When does the tail 1/r³ + 4/r⁵ outside a hard core first bind in the s wave? Pointwise and averaged bounds

Take H = −∇² − g v(r) (ħ = 1, mass ½) in the continuum in three dimensions, with v(r) = 1/r³ + 4/r⁵ outside a hard core at r = 1, where the wavefunction vanishes. Bound states with ℓ = 0 appear at g = g₁, g₂, …. Write the radial function at zero energy as f/r, and bound g₁ by iterating from f₀ = 1 − 1/r. Compare the start 1 − 1/r⁴, and the case of ℓ = 1.

Bounds are rounded outwards (lower ones down, upper ones up), and Temple's parameter ρ is rounded down. Errors and gaps come from the printed numbers.

Let h = Gf be the bounded solution of −h″ = v f with h(1) = 0. G has a positive kernel and eigenvalues 1/gⱼ, so g₁ lies between the extremes of f/Gf for any positive f (Collatz–Wielandt). Put fₙ₊₁ = Gfₙ.

v f₀ = 1/r³ − 1/r⁴ + 4/r⁵ − 4/r⁶
f₁ = 7/15 − 1/(2r) + 1/(6r²) − 1/(3r³) + 1/(5r⁴)
f₀/f₁ has its minimum 1/(7/15) = 15/7 ≈ 2.1429 at r = ∞, and has its maximum, from the slopes, 1/(11/30) = 30/11 ≈ 2.7273 at r = 1.
v f₁ = 7/(15r³) − 1/(2r⁴) + 61/(30r⁵) − 7/(3r⁶) + 13/(15r⁷) − 4/(3r⁸) + 4/(5r⁹)
f₂ = 2699/12600 − 7/(30r) + 1/(12r²) − 61/(360r³) + 7/(60r⁴) − 13/(450r⁵) + 2/(63r⁶) − 1/(70r⁷)
f₁/f₂ has its minimum (7/15)/(2699/12600) = 5880/2699 ≈ 2.1786 at r = ∞, and has its maximum, from the slopes, (11/30)/(409/2520) = 924/409 ≈ 2.2592 at r = 1. Indeed f₁ − (5880/2699)f₂ = z(1 − z)(675 − 530z + 2370z² − 2016z³ + 3080z⁴ − 2520z⁵)/80970 ≥ 0, with z = 1/r.
v f₂ = 2699/(12600r³) − 7/(30r⁴) + 5923/(6300r⁵) − 397/(360r⁶) + 9/(20r⁷) − 53/(75r⁸) + 157/(315r⁹) − 409/(3150r¹⁰) + 8/(63r¹¹) − 2/(35r¹²)
f₃ = 3408367/34927200 − 2699/(25200r) + 7/(180r²) − 5923/(75600r³) + 397/(7200r⁴) − 3/(200r⁵) + 53/(3150r⁶) − 157/(17640r⁷) + 409/(226800r⁸) − 4/(2835r⁹) + 1/(1925r¹⁰)
f₂/f₃ has its minimum (2699/12600)/(3408367/34927200) = 7481628/3408367 ≈ 2.1951 at r = ∞, and has its maximum, from the slopes, (409/2520)/(45677/623700) = 202455/91354 ≈ 2.2162 at r = 1. Then f₄ is found in the same way, but not written out.

G is symmetric, so aᵢ₊ⱼ = ∫₁^∞ v fᵢ fⱼ dr depends only on i + j, and each aₖ/aₖ₊₁ is a Rayleigh quotient above g₁.
a₀ = 1/2 − 2/3 + 5/4 − 8/5 + 2/3 = 3/20 = 0.15
a₁ = 7/30 − 29/90 + 19/30 − 131/150 + 8/15 − 11/35 + 4/15 − 4/45 = 107/1575 ≈ 0.06793651, a₀/a₁ = 945/428 ≈ 2.207944
a₂ = 384221/12474000 ≈ 0.03080175, a₁/a₂ = 847440/384221 ≈ 2.205606
a₃ = 1522189/108972864 ≈ 0.01396851, a₂/a₃ ≈ 2.205084
a₄ ≈ 0.006335075, a₃/a₄ ≈ 2.204949

Temple's inequality needs a number ρ ≤ g₂. Here Tr G = ∫₁^∞ r v (1 − 1/r) dr = 5/6 ≈ 0.83333, so g₁ ≤ a₁/a₂ ≤ 2.206 gives g₂ ≥ 1/(5/6 − 1/2.206) ≥ 2.63. Likewise Tr G² = 97/420 ≈ 0.23095 gives g₂ ≥ 6.26. With ρ = 6.26, g₁ ≥ (ρaₖ₊₁ − aₖ)/(ρaₖ₊₂ − aₖ₊₁) if the numerator is positive, and k = 0 gives about 0.2752825/0.1248824. The row for fₙ gives the extremes of fₙ₋₁/fₙ, and then Temple's lower and Rayleigh's upper bound from the unrounded moments up to a₂ₙ, each pair with its relative gap.

iterate | least ratio | greatest | gap/g₁ | Temple | Rayleigh | gap/g₁
f₁ | 2.142 | 2.73 | 27% | 2.20433 | 2.20561 | 0.058%
f₂ | 2.178 | 2.260 | 3.7% | 2.204874 | 2.204949 | 0.0034%
f₃ | 2.1950 | 2.217 | 1.0% | 2.2048937 | 2.2048998 | 0.00028%
f₄ | 2.2015 | 2.2078 | 0.29% | 2.20489505 | 2.20489558 | 0.000024%

A validated node count gives 2.204895174 < g₁ < 2.204895175, and g₂ ≈ 7.400. Measured from the middle of that interval, the last step divided the least ratio's error by 2.9 and Rayleigh's by 11.

Starting instead from f₀ = 1 − 1/r⁴:
v f₀ = 1/r³ + 4/r⁵ − 1/r⁷ − 4/r⁹
f₁ = 51/70 − 1/(2r) − 1/(3r³) + 1/(30r⁵) + 1/(14r⁷)
f₀/f₁ has its minimum 1/(51/70) = 70/51 ≈ 1.3725 at r = ∞, and has its maximum, from the slopes, 4/(5/6) = 24/5 = 4.8 at r = 1. Indeed f₀ − (70/51)f₁ = z(1 − z)(105 + 105z + 175z² + 22z³ + 15z⁴ + 15z⁵)/153 ≥ 0, with z = 1/r.
v f₁ = 51/(70r³) − 1/(2r⁴) + 102/(35r⁵) − 7/(3r⁶) − 13/(10r⁸) + 43/(210r¹⁰) + 2/(7r¹²)
f₂ = 63473/166320 − 51/(140r) + 1/(12r²) − 17/(70r³) + 7/(60r⁴) + 13/(420r⁶) − 43/(15120r⁸) − 1/(385r¹⁰)
f₁/f₂ has its minimum (51/70)/(63473/166320) = 121176/63473 ≈ 1.9091 at r = ∞, and has its maximum, from the slopes, (5/6)/(13411/41580) = 34650/13411 ≈ 2.5837 at r = 1. Indeed f₁ − (121176/63473)f₂ = z(1 − z)(2605299 + 484719z + 2221585z² − 747227z³ − 302916z⁴ − 1090560z⁵ − 138465z⁶ − 66096z⁷ − 66096z⁸)/13329330 ≥ 0, with z = 1/r.
a₀ = 1/2 + 1 − 1/3 − 1 + 1/10 + 1/3 = 3/5 = 0.6
a₁ = 135617/540540 ≈ 0.2508917, a₀/a₁ = 324324/135617 ≈ 2.391470
a₂ = 2589613/23284800 ≈ 0.1112147, a₁/a₂ = 75945520/33664969 ≈ 2.255921
So a₁/a₂ gives g₁ ≤ 2.256, an error of 2.3% instead of 0.032%, and f₁/f₂ lies between 1.90 and 2.59, a gap of 31% instead of 3.7%.

For ℓ = 1, the radial function is f/r², −h″ + 2h′/r = v f with h(1) = 0, and aᵢ₊ⱼ = ∫₁^∞ v fᵢ fⱼ dr/r². From f₀ = 1 − 1/r:
v f₀ = 1/r³ − 1/r⁴ + 4/r⁵ − 4/r⁶
f₁ = 289/1260 − 1/(4r) + 1/(10r²) − 2/(9r³) + 1/(7r⁴)
f₀/f₁ has its minimum 1/(289/1260) = 1260/289 ≈ 4.3599 at r = ∞, and has its maximum, from the slopes, 1/(61/420) = 420/61 ≈ 6.8852 at r = 1.
v f₁ = 289/(1260r³) − 1/(4r⁴) + 641/(630r⁵) − 11/(9r⁶) + 19/(35r⁷) − 8/(9r⁸) + 4/(7r⁹)
f₂ = 240473/4762800 − 289/(5040r) + 1/(40r²) − 641/(11340r³) + 11/(252r⁴) − 19/(1400r⁵) + 4/(243r⁶) − 2/(245r⁷)
f₁/f₂ has its minimum (289/1260)/(240473/4762800) = 1092420/240473 ≈ 4.5428 at r = ∞, and has its maximum, from the slopes, (61/420)/(37/1296) = 6588/1295 ≈ 5.0873 at r = 1. Indeed f₁ − (1092420/240473)f₂ = z(1 − z)(1589175 − 466641z + 4769429z² − 3629551z³ + 5710640z⁴ − 5618160z⁵)/151497990 ≥ 0, with z = 1/r.
a₀ = 1/4 − 2/5 + 5/6 − 8/7 + 1/2 = 17/420 ≈ 0.04047619
a₁ = 289/5040 − 151/1575 + 1597/7560 − 1411/4410 + 139/630 − 451/2835 + 46/315 − 4/77 = 146567/17463600 ≈ 0.008392714, a₀/a₁ = 706860/146567 ≈ 4.822777
a₂ ≈ 0.0017503386, a₁/a₂ ≈ 4.794909
a₃ ≈ 0.00036567119, a₂/a₃ ≈ 4.786646
a₄ ≈ 0.000076437436, a₃/a₄ ≈ 4.783928
Tr G² = 7181/136080 ≈ 0.052770 and g₁ ≤ a₁/a₂ ≤ 4.795 allow ρ = 10.3. Temple's quotient at f₂ is about 0.002016075/0.0004216344, so the moments give 4.78157 ≤ g₁ ≤ 4.7840, while f₁/f₂ lies between 4.54 and 5.09. These gaps are 0.051% and 12% of the node count's g₁ ≈ 4.782.